Casimir inequalities for a spin-½ Heisenberg strip with four sites, one triangle and one hexagon per cell

Each cell n ∈ ℤ has spins aₙ, bₙ, cₙ and dₙ of length ½ (ħ = 1), and

H = Σₙ [aₙ·bₙ + aₙ·dₙ + dₙ·aₙ₊₁ + aₙ·aₙ₊₁ + bₙ·cₙ + cₙ·cₙ₊₁].

Bound the ground-state energy per cell, e, in exact rationals by adding angular momenta.

Bounds and percentage ranges are rounded outwards (lower ends down, upper ends up), but a fraction's decimal after ≈ is rounded to the nearest. The gap and percentages come from the printed bounds.

Averaged over n, let x = ⟨aₙ·bₙ⟩, y = ⟨aₙ·dₙ + dₙ·aₙ₊₁⟩/2, z = ⟨aₙ·aₙ₊₁⟩, u = ⟨bₙ·cₙ⟩ and v = ⟨cₙ·cₙ₊₁⟩, so that e = x + 2y + z + u + v. A block here is two groups of spins, with one coupling inside each and one between them. The pairs in a group of total length A add up to [A(A + 1) − Σs(s + 1)]/2, and groups of lengths A ≥ B have a scalar product in [−B(A + 1), AB]. A block's lowest level, averaged over its images under the lattice's symmetries, is a linear inequality on the means, and a linear program combines these.

Single bonds give x ≥ −3/4, y ≥ −3/4, z ≥ −3/4, u ≥ −3/4 and v ≥ −3/4, so e ≥ −3/4 − 3/2 − 3/4 − 3/4 − 3/4 = −9/2 = −4.5.

Blocks of three spins:
- b₁·(a₁ + c₁) ≥ −½×(1 + 1), so x + u ≥ −1 (the last optimum had −3/2).
- (a₁ + d₁ + a₂)² ≥ 3/4 (spin ½ or more) puts its three pairs' sum at or above (3/4 − 3×3/4)/2, so 2y + z ≥ −3/4 (was −9/4).
- c₂·(c₁ + c₃) ≥ −½×(1 + 1), so v ≥ −1/2 (was −3/4).
Then e = (x + u) + (2y + z) + v ≥ −1 − 3/4 − 1/2 = −9/4 = −2.25. An optimal point is x = −1/2, y = −1/8, z = −1/2, u = −1/2, v = −1/2. Such blocks of four, five or six gain nothing in x, y, z, u and v alone.

Bring in the uncoupled p = ⟨bₙ·dₙ + dₙ·bₙ₊₁⟩/2 and q = ⟨aₙ·bₙ₊₁ + bₙ·aₙ₊₁⟩/2, which must cancel in the end:
- a₂·(d₁ + b₂ + d₂) ≥ −½×(3/2 + 1), so x + 2y ≥ −5/4.
- With b₁ + d₁ + a₂ of length ½ or 3/2, 3 a₁·(b₁ + d₁ + a₂) + b₁·d₁ + b₁·a₂ + d₁·a₂ is at least −9/4 − 3/4 = −3 or −15/4 + 3/4 = −3, so 3x + 4y + 3z + p + q ≥ −3.
- With d₁ + a₂ of length 0 or 1, −2 b₁·(d₁ + a₂) + d₁·a₂ is at least 0 − 3/4 = −3/4 or −1 + 1/4 = −3/4, so y − 2p − 2q ≥ −3/4.
- c₂·(c₁ + b₂ + c₃) ≥ −½×(3/2 + 1), so u + 2v ≥ −5/4 (was −3/2).
Then e = (1/10)(x + 2y) + (2/15)(3x + 4y + 3z + p + q) + (1/2)(x + u) + (3/5)(2y + z) + (1/15)(y − 2p − 2q) + (1/2)(u + 2v) ≥ −1/8 − 2/5 − 1/2 − 9/20 − 1/20 − 5/8 = −43/20 = −2.15. An optimal point is x = −11/20, y = −7/20, z = −1/20, u = −9/20, v = −2/5, p = 3/20, q = 1/20.

Bring in the uncoupled r = ⟨dₙ·dₙ₊₁⟩ and t = ⟨aₙ·dₙ₊₁ + dₙ·aₙ₊₂⟩/2, which must cancel in the end:
- With d₁ + b₂ + d₂ + a₃ of length 0, 1 or 2, 4 a₂·(d₁ + b₂ + d₂ + a₃) + d₁·b₂ + d₁·d₂ + d₁·a₃ + b₂·d₂ + b₂·a₃ + d₂·a₃ is at least 0 − 3/2 = −3/2, −4 − 1/2 = −9/2 or −6 + 3/2 = −9/2, so 4x + 9y + 4z + 2p + q + r + t ≥ −9/2.
- With a₁ + a₂ of length 0 or 1, 2 (a₁ + a₂)·(b₁ + d₁ + b₂) + 5 a₁·a₂ is at least 0 − 15/4 = −15/4 or −5 + 5/4 = −15/4, so 4x + 4y + 5z + 4q ≥ −15/4.
- With d₂ + a₃ of length 0 or 1, −2 d₁·(d₂ + a₃) + d₂·a₃ is at least 0 − 3/4 = −3/4 or −1 + 1/4 = −3/4, so y − 2r − 2t ≥ −3/4.
Then e = (1/21)(3x + 4y + 3z + p + q) + (1/14)(4x + 9y + 4z + 2p + q + r + t) + (1/56)(4x + 4y + 5z + 4q) + (1/2)(x + u) + (27/56)(2y + z) + (2/21)(y − 2p − 2q) + (1/28)(y − 2r − 2t) + (1/2)(u + 2v) ≥ −1/7 − 9/28 − 15/224 − 1/2 − 81/224 − 1/14 − 3/112 − 5/8 = −237/112 ≈ −2.1161. An optimal point is x = −27/56, y = −3/14, z = −9/28, u = −29/56, v = −41/112, p = 3/28, q = 9/56, r = 1/4, t = 1/56.

All two-group blocks of up to six among nine consecutive spins (ordered a₁, b₁, c₁, d₁, a₂, …), with 23 unknowns, give e ≥ −2.0686 from 14 inequalities, a separate certificate that is not printed. The uncoupled p, q, r and t were picked with hindsight, by trying subsets of the means in this program's certificate.

From above, take products of blocks in which two groups at full length are coupled to their least total spin. The projection theorem gives the moments, and a bond between blocks has their product. Periods of 1 and 2 cells were searched.
- Single spins, repeated every two cells: point a₁, c₁, b₂, d₂ up and b₁, d₁, a₂, c₂ down. Then x = −1/4, y = (2×1/4 − 2×1/4)/4 = 0, z = −1/4, u = −1/4 and v = −1/4, so e ≤ −1.
- Pairs, repeated every cell: couple b₁ with c₁ to a singlet, so that ⟨b₁·c₁⟩ = −3/4; likewise d₁ with a₂. Then x = 0, y = (−3/4 + 0)/2 = −3/8, z = 0, u = −3/4 and v = 0, so e ≤ −3/2 = −1.5.
- Up to five spins: nothing lower was found.

Numerically, locally translation-invariant density matrices on 11 spins certify e ≥ −1.820 (0.7 s for the best cluster tried), and a matrix-product state of bond dimension 32 certifies e ≤ −1.762 (1 s). The gap between the rational bounds −2.0686 (from all two-group blocks) and −3/2 is 0.569, about 32% of |e| ≈ 1.762. By the numerical bounds, the rational lower bound's own error is 43 to 54% of that gap.

The matrix-product state has x = −0.374, y = −0.282, z = −0.070, u = −0.452, v = −0.302, p = 0.076, q = 0.079, r = 0.147 and t = −0.050 (uncertified). Its excess over −237/112 is the sum of each inequality's slack times its multiplier:

inequality | slack | multiplier | product
3x + 4y + 3z + p + q ≥ −3 | 0.695 | 1/21 | 0.033
4x + 9y + 4z + 2p + q + r + t ≥ −9/2 | 0.514 | 1/14 | 0.037
4x + 4y + 5z + 4q ≥ −15/4 | 1.092 | 1/56 | 0.020
x + u ≥ −1 | 0.174 | 1/2 | 0.087
2y + z ≥ −3/4 | 0.116 | 27/56 | 0.056
y − 2p − 2q ≥ −3/4 | 0.158 | 2/21 | 0.015
y − 2r − 2t ≥ −3/4 | 0.274 | 1/28 | 0.010
u + 2v ≥ −5/4 | 0.194 | 1/2 | 0.097

These products, from the rounded means, add up to 0.355.